Two strictly correlated electrons in a nanocrystal of 9 cubes

In continuous space, the density ρ is constant on unit cubes, listed with their lowest corners: A (1,2,0) 0.2, B (0,0,1) 0.4, C (1,0,1) 0.3, D (1,1,1) 0.2, E (2,1,1) 0.2, F (3,1,1) 0.2, G (0,2,1) 0.2, H (1,2,1) 0.2, J (3,2,1) 0.1. Pairs at distance d repel with w = 1/d. V is the least mean repulsion of any plan, a joint distribution of the 2 positions with density ρ.

Bounds on V are rounded outwards (lower ones down, upper ones up). Gaps come from the printed numbers.

With ∫rρ = (3.2, 3, 2.8) and ∫r²ρ = 17.60, the mean d² of a pair is at most 2(17.60 − 27.08/2) = 8.12, which would need a fixed centre of mass. As w is falling and convex in d², V ≥ 0.350.

A plan on cell centres becomes a continuous one, with the same distances, when all particles slide together across their cells. This one gives V ≤ 0.440:
probability | cells | d² | repulsion, rounded
0.2 | AC | 5 | 0.447
0.1 | BE | 5 | 0.447
0.1 | BF | 10 | 0.316
0.2 | BH | 5 | 0.447
0.1 | CG | 5 | 0.447
0.1 | DF | 4 | 0.500
0.1 | DJ | 5 | 0.447
0.1 | EG | 5 | 0.447

For a lower bound, take any plan and round each coordinate up or down at random, independently and without bias, to a mesh of spacing h. That adds a variance of h²/6 on average, so if w″ ≤ κ the repulsion rises by at most κh²/6 for each pair and axis, or κh²/2 in all. Lowering 1/d to (3c² − d²)/(2c³) for d < c makes κ = 2/c³. Whatever the plan, each cell's weight goes equally to its corners, giving node occupations m. So for any potential u on the nodes, the rounded plan costs at least the mesh bound, Σmu + min(repulsion − Σu), minimized over all their configurations. For h = 1 and c = 2.7, with an optimal u rounded:
y = 2, z = 0, x = 1, 2: m = 0.025, 0.025; u = 0.165, 0.151
y = 3, z = 0, x = 1, 2: m = 0.025, 0.025; u = 0.096, 0.081
y = 0, z = 1, x = 0, 1, 2: m = 0.05, 0.0875, 0.0375; u = 0.11, 0.18, 0.165
y = 1, z = 1, x = 0, 1, 2, 3, 4: m = 0.05, 0.1125, 0.0875, 0.05, 0.025; u = 0.155, 0.256, 0.242, 0.165, 0.064
y = 2, z = 1, x = 0, 1, 2, 3, 4: m = 0.025, 0.1, 0.1, 0.0625, 0.0375; u = 0.14, 0.242, 0.227, 0.151, 0.049
y = 3, z = 1, x = 0, 1, 2, 3, 4: m = 0.025, 0.075, 0.05, 0.0125, 0.0125; u = 0.096, 0.14, 0.125, 0.081, 0.01
y = 0, z = 2, x = 0, 1, 2: m = 0.05, 0.0875, 0.0375; u = 0.096, 0.165, 0.151
y = 1, z = 2, x = 0, 1, 2, 3, 4: m = 0.05, 0.1125, 0.0875, 0.05, 0.025; u = 0.14, 0.242, 0.227, 0.151, 0.049
y = 2, z = 2, x = 0, 1, 2, 3, 4: m = 0.025, 0.075, 0.075, 0.0625, 0.0375; u = 0.125, 0.227, 0.212, 0.136, 0.034
y = 3, z = 2, x = 0, 1, 2, 3, 4: m = 0.025, 0.05, 0.025, 0.0125, 0.0125; u = 0.081, 0.125, 0.11, 0.066, 0
Rounded down, Σmu is 0.3347 and the minimum is 0.0101, with particles at (2, 2, 0) and (1, 1, 2).

Finer meshes, with upper bounds from sliding plans across cells of side h (the best of which stands for V in gap/V), give
h | nodes | c | mesh bound | κh²/2, rounded up | V ≥ | V ≤ | gap/V | time
1 | 40 | 2.7 | 0.344 | 0.051 | 0.293 | 0.440 | 38% | 0.02 s
1/2 | 171 | 2.5 | 0.372 | 0.016 | 0.356 | 0.397 | 11% | 0.06 s
1/3 | 448 | 2.5 | 0.3777 | 0.0072 | 0.3705 | 0.3918 | 5.5% | 0.3 s
1/4 | 925 | 2.4 | 0.3813 | 0.0046 | 0.3767 | 0.3894 | 3.3% | 1 s

Averages over the finest plan (uncertified):
one electron in | its partner's position | distance
A, around (1.5, 2.5, 0.5) | (1.4, 0.6, 1.8) | 2.5
B, around (0.5, 0.5, 1.5) | (2.4, 2.0, 1.4) | 2.6
C, around (1.5, 0.5, 1.5) | (1.5, 2.6, 1.1) | 2.5
D, around (1.5, 1.5, 1.5) | (2.3, 1.6, 1.3) | 2.5
E, around (2.5, 1.5, 1.5) | (0.3, 1.4, 1.4) | 2.6
F, around (3.5, 1.5, 1.5) | (0.9, 1.5, 1.5) | 2.8
G, around (0.5, 2.5, 1.5) | (2.4, 1.1, 1.4) | 2.5
H, around (1.5, 2.5, 1.5) | (1.3, 0.3, 1.4) | 2.5
J, around (3.5, 2.5, 1.5) | (1.1, 0.9, 1.4) | 2.9